Consistent marginals for a spin-(½, 1, ½) Heisenberg strip with three sites, two pentagons and one hexagon per cell

Each cell n ∈ ℤ has spins aₙ, bₙ and cₙ of lengths ½, 1 and ½ (ħ = 1), and

H = Σₙ [aₙ·bₙ + aₙ·cₙ + aₙ·bₙ₊₁ + bₙ·cₙ₊₁ + cₙ·aₙ₊₂].

Bound the ground-state energy per cell, e, by requiring a cluster's density matrix to look translation invariant.

Gaps and percentages come from the printed, rounded numbers, unless stated otherwise.

On the consecutive sites b₁, c₁, a₂, b₂, c₂, a₃, b₃ (written b₁…b₃), sharing each term equally among its copies gives

K = (1/2) (a₂·b₂ + a₃·b₃) + a₂·c₂ + a₂·b₃ + b₁·c₂ + c₁·a₃,

whose translates add up to H. The lowest sectors of K begin at −2.920 for total spin 0 (13 multiplets), −3.19702 for 1 (30) and −3.081 for 2 (29). So e ≥ −3.198 (bounds are verified and rounded outwards). Averaged over translations, the true state has the same reduced density matrix (marginal) on b₁…b₂ and b₂…b₃, and minimizing ⟨K⟩ under that condition raises the bound to −2.987. To see what matters, each row below requires one more operator to have the same mean on all its copies in the cluster. Each was picked for its gain and simplicity, from up to 13 tried at that step.

operator | copies' means in the previous optimal density matrix | e ≥ | part of the full gain so far | lost if only this row is dropped (from unrounded values)
bₙ·aₙ₊₁ | 0.44, −0.23 | −3.050 | 70% | 17%
bₙ·bₙ₊₁ | 0.31, 0.83 | −3.028 | 81% | 18%
cₙ·aₙ₊₁ | −0.12, −0.03 | −3.016 | 86% | 8%
cₙ·bₙ₊₁ | −0.01, 0.17 | −3.009 | 90% | 5%
(bₙ·bₙ₊₁)² | 1.006, 1.074 | −3.000 | 94% | 4%
bₙ·cₙ | −0.04, −0.16 | −2.996 | 96% | 1%
{cₙ·bₙ₊₁, bₙ₊₁·aₙ₊₁} (anticommutator) | −0.085, −0.160 | −2.993 | 97% | 1%

The multipliers of these conditions add terms that cancel between translates. Rounded, they give the certificate

K′ = 0.5 a₂·b₂ + 0.5 a₃·b₃ + a₂·c₂ + a₂·b₃ + b₁·c₂ + c₁·a₃ + 0.25 b₁·a₂ − 0.25 b₂·a₃ − 0.15 b₁·b₂ + 0.15 b₂·b₃ − 0.4 c₁·a₂ + 0.4 c₂·a₃ − 0.15 c₁·b₂ + 0.15 c₂·b₃ − 0.2 (b₁·b₂)² + 0.2 (b₂·b₃)² + 0.05 b₁·c₁ − 0.05 b₂·c₂ + 0.1 {c₁·b₂, b₂·a₂} − 0.1 {c₂·b₃, b₃·a₃}.

The lowest sectors of K′ begin at −2.874 for total spin 0, −2.989 for 1 and −3.001001 for 2. So e ≥ −3.00101. The last row's −2.993 uses the multipliers before rounding, and the full −2.987 uses all the conditions, in separate certificates.

Matrix-product states of bond dimension χ give e ≤ −1.593 (χ = 2), −2.027 (χ = 4), −2.244 (χ = 8), −2.276 (χ = 16) and −2.339 (χ = 32). The best product state found has −1.662, so the correlation energy is about 0.677. The table's three lower bounds impose no condition, equal means for the terms of H, and equal marginals. The gap from the third to −2.339 is given relative to the correlation energy.

best cluster tried of each length | states | no condition | terms of H | marginals | gap | time
b₁…b₃ | 432 | −3.198 | −3.196 | −2.987 | 96% | 0.1 s
b₁…c₃ | 864 | −3.071 | −3.039 | −2.951 | 90% | 0.2 s
c₁…b₄ | 1728 | −2.924 | −2.752 | −2.616 | 41% | 0.4 s
b₁…b₄ | 5184 | −2.812 | −2.713 | −2.515 | 26% | 5 s

Hence −2.515 ≤ e ≤ −2.339. The lower bound comes from the marginals on b₁…b₄, by a separate certificate that is not printed. On b₁…b₄, operators outside H close 53% of the gap left at −2.713.

uncertified mean (a selection) | optimum on 7 spins | on 10 | trial state
aₙ·bₙ | −0.402 | −0.538 | −0.512
aₙ·cₙ | −0.040 | −0.057 | −0.067
aₙ·bₙ₊₁ | −0.915 | −0.749 | −0.689
bₙ·cₙ₊₁ | −0.982 | −0.907 | −0.863
cₙ·aₙ₊₂ | −0.648 | −0.263 | −0.209
bₙ·aₙ₊₁ | −0.017 | −0.015 | 0.001
bₙ·bₙ₊₁ | 0.564 | 0.516 | 0.451
cₙ·aₙ₊₁ | −0.079 | −0.096 | −0.103

The optimum has entropy 2.96 bits on b₁…b₃ but 4.66 on b₁…b₂, a drop that no translation-invariant state can have. On b₁…b₄ the drop is 0.79 bits.